Ground-state bootstrap of a soft mode with two components

On the whole of ℝ², with ħ = 1, H = ½(p_x² + p_y²) + V and
  V = 0.5(x² + y²) − 0.1(x² + y²)² + 0.5x²y² + 0.25(x² + y²)³.
Bound the ground energy E₀ on both sides.

Bounds, including derived ones, are rounded outwards (lower ones down, upper ones up). Widths, growth factors and percentages come from the printed numbers, and keep two significant digits.

Expanded, V = 0.25x⁶ + 0.75x⁴y² + 0.75x²y⁴ + 0.25y⁶ − 0.1x⁴ + 0.3x²y² − 0.1y⁴ + 0.5x² + 0.5y². The ground state is invariant under y → −y, x → −x and (x, y) → (y, x). The partial derivatives of V are
  V_x = 1.5x⁵ + 3x³y² + 1.5xy⁴ − 0.4x³ + 0.6xy² + x
  V_y = 1.5x⁴y + 3x²y³ + 1.5y⁵ + 0.6x²y − 0.4y³ + y
Stationarity, ⟨[H, O]⟩ = 0, gives
  O = xp_x: ⟨p_x²⟩ = 1.5⟨x⁶⟩ + 3⟨x⁴y²⟩ + 1.5⟨x²y⁴⟩ − 0.4⟨x⁴⟩ + 0.6⟨x²y²⟩ + ⟨x²⟩
So E₀ = ⟨ε⟩, with ε = x⁶ + 3x⁴y² + 3x²y⁴ + y⁶ − 0.3x⁴ + 0.9x²y² − 0.3y⁴ + x² + y².

Every state has ⟨O†O⟩ ≥ 0, and the ground state also has ⟨O†[H, O]⟩ ≥ 0, as O cannot lower its energy. For O = ∂_x + W, with a polynomial W, these are ⟨P⟩ ≥ 0 and ⟨N⟩ ≥ 0, where
  P = xV_x + W² − W_x, N = ½V_xx − 2WV_x + 0.5|∇W|², and likewise in the other variables.

From below:
  O = ∂_x + 1.3x + 0.29x³ + 0.43xy²: P₁ = 1.5841x⁶ + 3.2494x⁴y² + 1.6849x²y⁴ + 0.354x⁴ + 1.718x²y² + 1.82x² − 0.43y² − 1.3
  O = ∂_y + 1.3y + 0.43x²y + 0.29y³: P₂ = 1.6849x⁴y² + 3.2494x²y⁴ + 1.5841y⁶ + 1.718x²y² + 0.354y⁴ − 0.43x² + 1.82y² − 1.3
  ε − 0.507P₁ − 0.507P₂ = 0.1968613x⁶ + 0.4983099x⁴y² + 0.4983099x²y⁴ + 0.1968613y⁶ − 0.479478x⁴ − 0.842052x²y² − 0.479478y⁴ + 0.29527x² + 0.29527y² + 1.3182
This equals 1.3182 + Σ vᵀGv, where the positive pivots of G's Gaussian elimination show that it is a sum of squares:
  v = (xy², x³, x), G = [0.1583099, 0.16915495, −0.211026; 0.16915495, 0.1968613, −0.239739; −0.211026, −0.239739, 0.29527], pivots ≈ 0.16, 0.016, 0.0014
  v = (y³, x²y, y), G = [0.1968613, 0.17, −0.239739; 0.17, 0.16, −0.21; −0.239739, −0.21, 0.29527], pivots ≈ 0.20, 0.013, 0.0026
Hence E₀ ≥ 1.3182.

From above:
  O = ∂_x + 2.4x: N₃ = −7.2x⁶ − 14.4x⁴y² − 7.2x²y⁴ + 5.67x⁴ + 1.62x²y² + 0.75y⁴ − 5.4x² + 0.3y² + 3.38
  O = ∂_y + 2.4y: N₄ = −7.2x⁴y² − 14.4x²y⁴ − 7.2y⁶ + 0.75x⁴ + 1.62x²y² + 5.67y⁴ + 0.3x² − 5.4y² + 3.38
  −ε − 0.24N₃ − 0.24N₄ = 0.728x⁶ + 2.184x⁴y² + 2.184x²y⁴ + 0.728y⁶ − 1.2408x⁴ − 1.6776x²y² − 1.2408y⁴ + 0.224x² + 0.224y² − 1.6224
This equals −1.94 + Σ vᵀGv:
  v = (y², x², 1), G = [0.2892, 0.2772, −0.2915; 0.2772, 0.2702, −0.28185; −0.2915, −0.28185, 0.3176], pivots ≈ 0.29, 0.0045, 0.022
  v = (xy², x³, x), G = [2.184, 1.092, −1.116; 1.092, 0.728, −0.7555; −1.116, −0.7555, 0.7877], pivots ≈ 2.2, 0.18, 0.0031
  v = (y³, y), G = [0.728, −0.765; −0.765, 0.807], pivots ≈ 0.73, 0.0031
Hence E₀ ≤ 1.94.

From above:
  O = ∂_x − 2.7x + 3.2x³ + 3.8xy²: P₅ = 11.74x⁶ + 27.32x⁴y² + 15.94x²y⁴ − 17.68x⁴ − 19.92x²y² − 1.31x² − 3.8y² + 2.7
  O = ∂_x + 2.1x + 0.1x³ − 0.1xy²: N₆ = −0.3x⁸ − 0.3x⁶y² + 0.3x⁴y⁴ + 0.3x²y⁶ − 6.22x⁶ − 12.8x⁴y² − 6.18x²y⁴ + 5.275x⁴ + 2.17x²y² + 0.755y⁴ − 4.17x² + 0.09y² + 2.705
  O = ∂_y − 2.7y + 3.8x²y + 3.2y³: P₇ = 15.94x⁴y² + 27.32x²y⁴ + 11.74y⁶ − 19.92x²y² − 17.68y⁴ − 3.8x² − 1.31y² + 2.7
  O = ∂_y + 2.1y − 0.1x²y + 0.1y³: N₈ = 0.3x⁶y² + 0.3x⁴y⁴ − 0.3x²y⁶ − 0.3y⁸ − 6.18x⁴y² − 12.8x²y⁴ − 6.22y⁶ + 0.755x⁴ + 2.17x²y² + 5.275y⁴ + 0.09x² − 4.17y² + 2.705
  −ε − 0.042P₅ − 0.27N₆ − 0.042P₇ − 0.27N₈ = 0.081x⁸ − 0.162x⁴y⁴ + 0.081y⁸ + 0.18632x⁶ + 0.30768x⁴y² + 0.30768x²y⁴ + 0.18632y⁶ − 0.58554x⁴ − 0.39852x²y² − 0.58554y⁴ + 0.31622x² + 0.31622y² − 1.6875
This equals −1.7 + Σ vᵀGv:
  v = (x⁴ − y⁴, y², x², 1), G = [0.081, 0.0791, −0.0791, 0; 0.0791, 0.08446, −0.07286, −0.00539; −0.0791, −0.07286, 0.08446, −0.00539; 0, −0.00539, −0.00539, 0.0125], pivots ≈ 0.081, 0.0072, 0.0046, 0.0075
  v = (xy², x³, x), G = [0.02428, 0.06264, −0.0632; 0.06264, 0.34452, −0.335; −0.0632, −0.335, 0.327], pivots ≈ 0.024, 0.18, 8.5×10⁻⁴
  v = (y³, x²y, y), G = [0.34452, 0.0626, −0.335; 0.0626, 0.0242, −0.0632; −0.335, −0.0632, 0.327], pivots ≈ 0.34, 0.013, 8.3×10⁻⁴
Hence E₀ ≤ 1.7.

Give weight 1 to x and y and weight 3 to each momentum. Both conditions, for all O up to a total weight, and stationarity, for products of two such O, form a semidefinite program in the moments. Its least and greatest ⟨H⟩ bound E₀, and its duals are checked exactly. The width between the bounds is relative to the zero-point energy, E₀ − min V ≈ 1.37.

constraints | free moments | lower | upper | width | seconds
⟨V⟩ with position moments only | 5 | −0.0001 | none | — | 0.01
weight 3, without ⟨O†[H, O]⟩ ≥ 0 | 5 | 1.321 | none | — | 0.02
weight 3 (12 operators) | 7 | 1.321 | 1.69 | 0.27 | 0.03
weight 4 (21 operators) | 12 | 1.357 | 1.388 | 0.023 | 0.05
weight 5 (33 operators) | 18 | 1.37341 | 1.3755 | 0.0015 | 0.08
weight 6 (51 operators) | 24 | 1.374287 | 1.374375 | 6.4×10⁻⁵ | 0.1
weight 7 (75 operators) | 33 | 1.37431351 | 1.37431361 | 7.3×10⁻⁸ | 0.3

Trial states give E₀ ≤ 1.386 (Hartree product) and E₀ ≤ 1.37431356 (44 oscillator states a variable). The bootstrap's upper bound passes the first at weight 5.

With constraints left out at weight 5, each bound's distance from the opposite end of the best interval, [1.37431351, 1.37431356], grows by the factor in brackets:

restriction | lower | upper
momenta appear in no product | 1.3688 (×6.1) | 1.65 (×230)
no O above weight 3 mixes variables | 1.361 (×15) | 1.454 (×67)
⟨O†O⟩ only without momenta | 0.93 (×490) | 1.472 (×82)
⟨O†[H, O]⟩ ≥ 0 only to weight 4, stationarity kept | 1.37341 (×1.0) | 1.3838 (×8.0)
⟨O†O⟩ only to weight 4 | 1.358 (×18) | 1.388 (×12)

The same constraints bound other means. The further columns are uncertified.

mean of | certified at weight 5 | a loose optimum at weight 3, without ⟨O†[H, O]⟩ ≥ 0 | Hartree product state
x² | [0.2872, 0.2886] | 0.2943 | 0.28
x²y² | [0.07357, 0.07422] | 0.084 | 0.079
x⁴ | [0.2266, 0.2280] | 0.2623 | 0.22
p_x² | [0.8916, 0.8935] | 0.85 | 0.90

The loose optimum has ⟨x⁴⟩/⟨x²⟩² = 3.03, while the true ratio is in [2.720, 2.765]. The covariance of x² and y² is in [−0.0098, −0.0082], so they are anticorrelated. A Gaussian with variances 0.27 and 0.27 gives E₀ ≤ 1.4103, above the best upper bound by 2.6% of the zero-point energy.